Exactly solvable pieces for the spin-1/2 Heisenberg model on the J₁–J₂ diamond lattice, J = (1, 3/4)

Spins 1/2 sit on the infinite J₁–J₂ diamond lattice. Its 3D cell has two sites (A1, A2), and A2(1,0,0) is A2 shifted by (1,0,0) cells. Each cell's 16 bonds form two symmetry classes:
class 1, J₁ = 1: A1–A2, A1–A2(1,0,0), A1–A2(0,1,0), A1–A2(0,0,−1) (first neighbours, making a connected net)
class 2, J₂ = 3/4: A1–A1(1,0,0), A1–A1(0,1,0), A1–A1(0,0,1), A1–A1(1,−1,0), A1–A1(1,0,1), A1–A1(0,1,1), A2–A2(1,0,0), A2–A2(0,1,0), A2–A2(0,0,1), A2–A2(1,−1,0), A2–A2(1,0,1), A2–A2(0,1,1) (second neighbours, making separate nets)
H = Σ J Sᵢ·Sⱼ counts each bond once, with ħ = 1. Bound the ground-state energy per site, e.

Decimal bounds are rounded outwards (lower ones down, upper ones up). Gaps and percentages come from the printed numbers.

Let cₖ be the mean of ⟨S·S⟩ over class k. The classes have 2 and 6 bonds per site, so e = 2c₁ + (9/2)c₂. An operator inequality on a small piece, averaged over its symmetry copies, constrains c₁ and c₂ in any state. Minimizing e under such constraints gives a lower bound. A piece's sites are numbered as listed, and a sum of spins shares its letter with its quantum number.

Single bonds allow −3/4 ≤ c₁, c₂ ≤ 1/4, so e ≥ −39/8, with the optimum c = (−3/4, −3/4).

Stars.
(a) On the four-arm star {A1, A2, A2(1,0,0), A2(0,1,0), A2(0,0,−1)}, K = S₂+S₃+S₄+S₅ and T = S₁+K give S₁·K = (1/2)T(T+1) − (1/2)K(K+1) − 3/8, with minimum −3/2 at (K, T) = (2, 3/2) (next −1 at (1, 1/2), then 0 at (0, 1/2)). Its four bonds of class 1 give 4c₁ ≥ −3/2, which the last optimum's −3 violates.
(b) On the 16-arm star {A1, A2, A1(1,0,0), A1(−1,0,0), A1(0,1,0), A1(0,−1,0), A1(0,0,1), A1(0,0,−1), A2(1,0,0), A2(0,1,0), A2(0,0,−1), A1(1,−1,0), A1(−1,1,0), A1(1,0,1), A1(−1,0,−1), A1(0,1,1), A1(0,−1,−1)}, K = S₂+…+S₁₇ and T = S₁+K give S₁·K = (1/2)T(T+1) − (1/2)K(K+1) − 3/8, with minimum −9/2 at (K, T) = (8, 15/2) (next −4 at (7, 13/2), then −7/2 at (6, 11/2)). Its four class-1 and twelve class-2 bonds give 4c₁ + 12c₂ ≥ −9/2, which the last optimum's −12 violates.
By (a) and (b), e = (1/8)(4c₁) + (3/8)(4c₁ + 12c₂) ≥ −3/16 − 27/16 = −15/8, now at c = (−3/8, −1/4).

Simplices.
(c) On the triangle {A1, A1(1,0,0), A1(1,0,1)}, T = S₁+S₂+S₃ gives S₁·S₂ + S₁·S₃ + S₂·S₃ = (1/2)T(T+1) − 9/8, with minimum −3/4 at T = 1/2 (next 3/4 at 3/2). Its three bonds of class 2 give 3c₂ ≥ −3/4, which the last optimum's −3/4 just meets.
(d) On the 5-site simplex {A1, A2, A1(−1,0,0), A1(0,−1,0), A1(0,0,1)}, T = S₁+…+S₅ gives (the sum of all pairs' products among S₁, S₂, S₃, S₄, S₅) = (1/2)T(T+1) − 15/8, with minimum −3/2 at T = 1/2 (next 0 at 3/2, then 5/2 at 5/2). Its bonds 1–2, 2–3, 2–4, 2–5 (class 1) and 1–3, 1–4, 1–5, 3–4, 3–5, 4–5 (class 2) give 4c₁ + 6c₂ ≥ −3/2, which the last optimum's −3 violates.
By (c) and (d), e = (1/2)(3c₂) + (1/2)(4c₁ + 6c₂) ≥ −3/8 − 3/4 = −9/8, now at c = (0, −1/4).

Complete multipartite pieces gain nothing, as c = (0, −1/4) still satisfies all 6 inequalities kept for these pieces, which aren't listed here.

Pieces with weighted inner bonds.
(e) On the 7-site piece {A1, A1(1,0,0), A1(0,1,0), A1(0,0,−1), A2(1,0,0), A1(1,−1,0), A1(1,0,1)}, K = S₁+S₂, L = S₃+S₄, M = S₅+S₆+S₇, N = L+M and T = K+N give 12K·N + 10(S₅·S₆ + S₅·S₇ + S₆·S₇) + 15S₃·S₄ + 15S₁·S₂ = 6T(T+1) − 6N(N+1) + 5M(M+1) + (15/2)L(L+1) + (3/2)K(K+1) − 135/4, with minimum −30 at (K, L, M, N, T) = (0, 0, 1/2, 1/2, 1/2), (1, 0, 3/2, 3/2, 1/2) and (1, 1, 1/2, 3/2, 1/2) (next −27 at (1, 0, 1/2, 1/2, 1/2) and (1, 1, 3/2, 5/2, 3/2)). Its four class-1 and eleven class-2 bonds, counted with their weights, give 44c₁ + 136c₂ ≥ −30, which the last optimum's −34 violates.
(f) On the 8-site piece {A1, A2, A1(−1,0,0), A1(0,−1,0), A1(0,0,1), A2(1,0,0), A2(0,1,0), A2(0,0,−1)}, K = S₁+S₂, L = S₃+S₄+S₅, M = S₆+S₇+S₈, N = L+M and T = K+N give 3K·N + 2(S₆·S₇ + S₆·S₈ + S₇·S₈) + 2(S₃·S₄ + S₃·S₅ + S₄·S₅) + 6S₁·S₂ = (3/2)T(T+1) − (3/2)N(N+1) + M(M+1) + L(L+1) + (3/2)K(K+1) − 9, with minimum −15/2 at (K, L, M, N, T) = (0, 1/2, 1/2, 0, 0), (0, 1/2, 1/2, 1, 1), (1, 1/2, 1/2, 1, 0), (1, 1/2, 3/2, 2, 1) and (1, 3/2, 3/2, 3, 2) (next −9/2), up to swapping like groups of sites. Its seven class-1 and twelve class-2 bonds, counted with their weights, give 24c₁ + 30c₂ ≥ −15/2, which the last optimum's −15/2 just meets.
By (e) and (f), e = (2/81)(44c₁ + 136c₂) + (37/972)(24c₁ + 30c₂) ≥ −20/27 − 185/648 = −665/648, now at c = (−5/81, −65/324).

Trial states give upper bounds.
Point the spins in a plane, with A1 at 0°, A2 at 150°, and turn them by 0°, 120° and 150° per cell along the three axes. Then c₁ = (1/16)cos 0° + (1/16)cos 90° + (1/8)cos 150° and c₂ = (1/24)cos 0° + (1/24)cos 90° + (1/12)cos 120° + (1/12)cos 150°, so e ≤ −0.4162.
Put the whole cell up, reversing with each step along the second or third axis. Then 2 of 4 and 8 of 12 bonds are antiparallel, so c = (0, −1/12) and e ≤ −3/8 = −0.375.
On each antiparallel bond, with i up and j down, now apply exp(−2iθ SˣᵢSʸⱼ), and write s = sin θ, u = cos θ. These gates commute, and a partner of spin S shortens a site's mean spin by u^(2S). Summing 2S over a site's partners gives m = 10. With g = uᵐ⁻¹, a gated bond's ⟨S·S⟩ is multiplied by gᵢgⱼ + s(gᵢ + gⱼ), and any other's by u^(2S) for each partner that its ends don't share:
  c₁ = (1/8)u¹² − (1/8)u¹⁸ − (1/4)su⁹
  c₂ = (1/24)u¹⁰ + (1/24)u¹² − (1/6)u¹⁸ − (1/3)su⁹
At s = 0.16, c ≈ (−0.02759, −0.10717) and e ≤ −0.5374.

Each row keeps the pieces above it, except in the last column. Gaps run from the exact fractions above to the −0.5374 of the gated state, relative to its magnitude.
pieces added | inequalities kept for these pieces (the strongest for each left side) | e ≥ | gap | e ≥ from these and single bonds
single bonds | 4 | −4.8750 | 807% | −4.8750
stars | 4 | −1.8750 | 249% | −1.8750
simplices | 4 | −1.1250 | 109% | −1.1250
complete multipartite pieces | 6 | −1.1250 | 109% | −1.2917
pieces with weighted inner bonds | 74 | −1.0263 | 91% | −1.0263
The last column also rests on:
  8c₂ ≥ −2, from equal weights on the square pyramid {A1(1,0,0), A1, A1(1,1,1), A1(0,1,0), A1(1,0,1)}
  3c₁ + 6c₂ ≥ −7/4, from equal weights on the triangular bipyramid {A1(−1,0,0), A1(0,−1,0), A1(0,0,1), A1, A2}
  for complete multipartite pieces, e = (1/16)(8c₂) + (2/3)(3c₁ + 6c₂) ≥ −1/8 − 7/6 = −31/24
Of the inequalities kept in all rows together, 80 aren't printed above, as no bound in the table needs them.

So −1.0263 ≤ e ≤ −0.5374. The gated state leaves slack 14.2109 in (e) and 3.6227 in (f). Multiplied by 2/81 and 37/972, that is 72% and 28% of the gap of 0.4889. With e ≤ −0.5374, single bonds and the lettered inequalities force c₁ ≥ −0.368; −0.250 ≤ c₂ ≤ 0.044.

Varying J₂ alone also uses:
  16c₁ + 6c₂ ≥ −9/2, from weights 4 (1–2, 1–3, 1–4, 1–5) and 1 (2–3, 2–4, 2–5, 3–4, 3–5, 4–5) on the 5-site simplex {A1, A2, A2(1,0,0), A2(0,1,0), A2(0,0,−1)}
  11c₂ ≥ −9/4, from weights 3 (1–2) and 1 (1–3, 1–4, 1–5, 1–6, 2–3, 2–4, 2–5, 2–6) on the 6-site piece {A1, A1(1,0,0), A1(0,1,0), A1(0,0,−1), A1(1,−1,0), A1(1,0,1)}
The bound is then a broken line:
J₂ | optimal c | e ≥
0 to 1/8 | (−3/8, 1/4) | −3/4 + (3/2)J₂
1/8 to 5/12 | (−15/56, −1/28) | −15/28 − (3/14)J₂
5/12 to 34/33 | (−5/81, −65/324) | −10/81 − (65/54)J₂
34/33 to 2 | (−6/121, −9/44) | −12/121 − (27/22)J₂